Completing the square for a linear rotor in an axial field

(a) A linear rotor has H = L² + V with V = −2 cos²θ − 2 cos³θ, in units of its rotational constant. E₀ is its lowest energy with L_z = 1. Bound E₀ from below by factorizing H, and from above by a trial state.
(b) As in (a), with V = −10 cos²θ − 2 cos³θ.

Bounds are rounded outwards (lower ones down, upper ones up). Gaps, and the percentages by which bounds miss, come from the rounded numbers as printed.

(a) Writing ψ = f(θ) sin θ e^(iϕ) turns H into −∇² + V on f, where ∇²f = f″ + 3f′ cot θ, with weight sin³θ, and V gains the constant 2. With c = cos θ ∈ [−1, 1] and the constant 2 included, V = −2c³ − 2c² + 2.

For real W(θ), integrating ‖f′ + Wf‖² by parts gives H = A†A + U, with A = d/dθ + W and U = V + div W − W², where div W = W′ + 3W cot θ. As A†A ≥ 0, E₀ ≥ inf U, and a number lies under U if the difference can be written with no negative term.

With W = ac sin θ, U = a²c⁴ − 2c³ + (−a² + 5a − 2)c² + 2 − a, and inf U is largest near a = 0.800. For W = (4c/5) sin θ,
  div W = 4c² − 4/5 and W² = 16c²/25 − 16c⁴/25
  U = 16c⁴/25 − 2c³ + 34c²/25 + 6/5
  U − 6/5 = 16c⁴/25 − 2c³ + 34c²/25 = c²(1 − c)(34/25 − 16c/25) ≥ 0
so E₀ ≥ 6/5 = 1.2.

Upper bound. The mean energy of any trial state is at least E₀. Take f = 1 + c/4, so that f′ = −(1/4) sin θ. Averaging over the normalized measure, ⟨cⁿ⁺²⟩/⟨cⁿ⟩ = (n + 1)/(n + 5) and odd moments vanish, so ⟨c²⟩ = 1/5 and ⟨c⁴⟩ = 3/35. Then
  norm = ⟨c²/16 + c/2 + 1⟩ = 1/80 + 1 = 81/80
  kinetic = ⟨−c²/16 + 1/16⟩ = −1/80 + 1/16 = 1/20
  potential = ⟨−c⁵/8 − 9c⁴/8 − 3c³ − 15c²/8 + c + 2⟩ = −27/280 − 3/8 + 2 = 107/70
and E₀ ≤ (1/20 + 107/70)/(81/80) = 884/567 < 1.560.

A more flexible state does better. Take f = 1 + c/4 + c²/4, so that f′ = (−c/2 − 1/4) sin θ. With ⟨c⁶⟩ = 1/21 as well,
  norm = ⟨c⁴/16 + c³/8 + 9c²/16 + c/2 + 1⟩ = 3/560 + 9/80 + 1 = 313/280
  kinetic = ⟨−c⁴/4 − c³/4 + 3c²/16 + c/4 + 1/16⟩ = −3/140 + 3/80 + 1/16 = 11/140
  potential = ⟨−c⁷/8 − 3c⁶/8 − 11c⁵/8 − 2c⁴ − 11c³/4 − 7c²/8 + c + 2⟩ = −1/56 − 6/35 − 7/40 + 2 = 229/140
and E₀ ≤ (11/140 + 229/140)/(313/280) = 480/313 < 1.534.

So 1.200 ≤ E₀ ≤ 1.534, a gap of 6.0% of the height above the bottom of the well (5.53). Numerically (uncertified) E₀ ≈ 1.5280. On the same scale the lower bound misses it by 5.9%, and the upper bounds 1.560 and 1.534 by 0.58% and 0.11%. In the numerical state, ⟨A†A⟩ makes up 17% of E₀ − 6/5 and ⟨U − 6/5⟩ the other 83%.

(b) With c = cos θ ∈ [−1, 1] and the constant 2 included, V = −2c³ − 10c² + 2.

With W = ac sin θ, U = a²c⁴ − 2c³ + (−a² + 5a − 10)c² + 2 − a, and inf U is largest near a = 2.53. For W = (5c/2) sin θ,
  div W = 25c²/2 − 5/2 and W² = 25c²/4 − 25c⁴/4
  U = 25c⁴/4 − 2c³ − 15c²/4 − 1/2
  U + 31/20 = 25c⁴/4 − 2c³ − 15c²/4 + 21/20 = (25/4)(c² − 4c/25 − 7/20)² + (28/65)(c − 13/16)² + 89c²/2600 ≥ 0
so E₀ ≥ −31/20 = −1.55.

With W = (bc + a) sin θ, U = b²c⁴ + (2ab − 2)c³ + (a² − b² + 5b − 10)c² + (4a − 2ab)c − a² − b + 2, and inf U is largest near a = 0.513 and b = 2.04. For W = (2c + 1/2) sin θ,
  div W = 10c² + 2c − 2 and W² = −4c⁴ − 2c³ + 15c²/4 + 2c + 1/4
  U = 4c⁴ − 15c²/4 − 1/4
  U + 289/256 = 4c⁴ − 15c²/4 + 225/256 = 4(c² − 15/32)² ≥ 0
so E₀ ≥ −289/256 > −1.13.

Upper bound. Take f = 1 + c, so that f′ = −sin θ. Averaging over the normalized measure, ⟨cⁿ⁺²⟩/⟨cⁿ⟩ = (n + 1)/(n + 5) and odd moments vanish, so ⟨c²⟩ = 1/5 and ⟨c⁴⟩ = 3/35. Then
  norm = ⟨c² + 2c + 1⟩ = 1/5 + 1 = 6/5
  kinetic = ⟨−c² + 1⟩ = −1/5 + 1 = 4/5
  potential = ⟨−2c⁵ − 14c⁴ − 22c³ − 8c² + 4c + 2⟩ = −6/5 − 8/5 + 2 = −4/5
and E₀ ≤ (4/5 − 4/5)/(6/5) = 0.

A more flexible state does better. Take f = 1 + c + 2c², so that f′ = (−4c − 1) sin θ. With ⟨c⁶⟩ = 1/21 as well,
  norm = ⟨4c⁴ + 4c³ + 5c² + 2c + 1⟩ = 12/35 + 1 + 1 = 82/35
  kinetic = ⟨−16c⁴ − 8c³ + 15c² + 8c + 1⟩ = −48/35 + 3 + 1 = 92/35
  potential = ⟨−8c⁷ − 48c⁶ − 50c⁵ − 46c⁴ − 14c³ + 4c + 2⟩ = −16/7 − 138/35 + 2 = −148/35
and E₀ ≤ (92/35 − 148/35)/(82/35) = −28/41 < −0.68.

So −1.13 ≤ E₀ ≤ −0.68, a gap of 4.0% of the height above the bottom of the well (11.2). Numerically (uncertified) E₀ ≈ −0.780. On the same scale the lower bounds −1.55 and −1.13 miss it by 6.9% and 3.1%, and the upper bounds 0.00 and −0.68 by 7.0% and 0.89%. In the numerical state, and for the last W, ⟨A†A⟩ makes up 2% of E₀ + 289/256 and ⟨U + 289/256⟩ the other 98%.